Bound states of a waveguide dead end with one lead

· A B · · ·
C D · · · ·
· E F G H I
· J · · · K
L M · · · ·
↓ · · · · ·

A to M are unit squares. The arrow continues its row or column to infinity. With hard walls, bound the eigenvalues λₙ of −∇² below the continuum.

Bounds are rounded outwards (lower ones down, upper ones up). Gaps and binding energies come from the printed numbers.

The lead is 1 wide, so the continuum's edge is π² = 9.869604. Cutting off the lead and separating these pieces, with Neumann conditions on all sides that aren't entirely wall, can only lower any level that lies below the edge:

piece | size | hard on | levels/π²
AB | 2×1 | left, right, top | (1/2)² + (1/2)² = 1/2; too high: 1 + (1/2)² = 5/4
CD, LM | 2×1 | left, right | (1/2)² + 0 = 1/4; too high: 1 + 0 = 1
E | 1×1 | left | (1/2)² + 0 = 1/4; too high: (1/2)² + 1 = 5/4
FGH | 3×1 | bottom, top | too high: 0 + 1 = 1
IK | 1×2 | right, bottom, top | (1/2)² + (1/2)² = 1/2; too high: (1/2)² + 1 = 5/4
J | 1×1 | left, right | too high: 1 + 0 = 1

With five values below 1, at most five levels lie there. Hard walls around ADEJM give 26/25, too high to show binding.

Cut each lead off. A hard wall at the cut raises the levels. A Robin wall with the coefficient κ = √(t − ε), where t is that lead's threshold, can only lower any level that lies below the energy ε. With ε at the edge, finite elements (Lehmann–Goerisch from below, Ritz from above) bracket the count:

lead kept, in widths | Robin levels ≥ | hard levels ≤ | count | time
0 | 7.141, 7.715, 8.871, 9.373, 11.00 | 7.152, 8.767, 9.367, 9.671, 11.02 | 4 | 0.3 s
1/2 | 7.148, 8.306, 8.909, 9.374, 10.97 | 7.150, 8.619, 9.087, 9.380, 11.02 | 4 | 0.3 s
3/2 | 7.148, 8.450, 8.945, 9.374, 10.50 | 7.150, 8.483, 8.969, 9.377, 11.01 | 4 | 0.4 s

Putting ε at each level gives the lower bounds below, and trial tails that decay at the rate κ give the upper ones. Binding is the edge minus the upper bound.

n | κ | lower | upper | binding/edge | gap/binding
1 | 1.649 | 7.14887 | 7.14915 | 27.6% | 0.010%
2 | 1.184 | 8.46639 | 8.46655 | 14.2% | 0.011%
3 | 0.9554 | 8.95627 | 8.95647 | 9.25% | 0.022%
4 | 0.7027 | 9.37546 | 9.37566 | 5.00% | 0.040%

So exactly four levels lie below the edge. The maps give the trial probabilities in percent (uncertified), with the sign of ψ, or ± where both signs matter.

n = 1, with under 1% in the lead:
 ·  8  1  ·  ·  ·
 6 40  ·  ·  ·  ·
 · 34  7 <1 <1 <1
 ·  4  ·  ·  · <1
<1 <1  ·  ·  ·  ·

n = 2, with 10% in the lead:
  ·  −5  −1   ·   ·   ·
 −1  −6   ·   ·   ·   ·
  ·  +4  +1  <1  <1  <1
  · +12   ·   ·   ·  <1
+29 +31   ·   ·   ·   ·

n = 3, with 5% in the lead:
  · −18  −4   ·   ·   ·
 −3 −12   ·   ·   ·   ·
  · +23 +12  +2  +1  <1
  ·  +4   ·   ·   ·  <1
−10  −6   ·   ·   ·   ·

n = 4, with under 1% in the lead:
  ·  +1  <1   ·   ·   ·
 <1  <1   ·   ·   ·   ·
  ·  −1  ±1  +5 +28 +50
  ·  <1   ·   ·   · +14
 <1  <1   ·   ·   ·   ·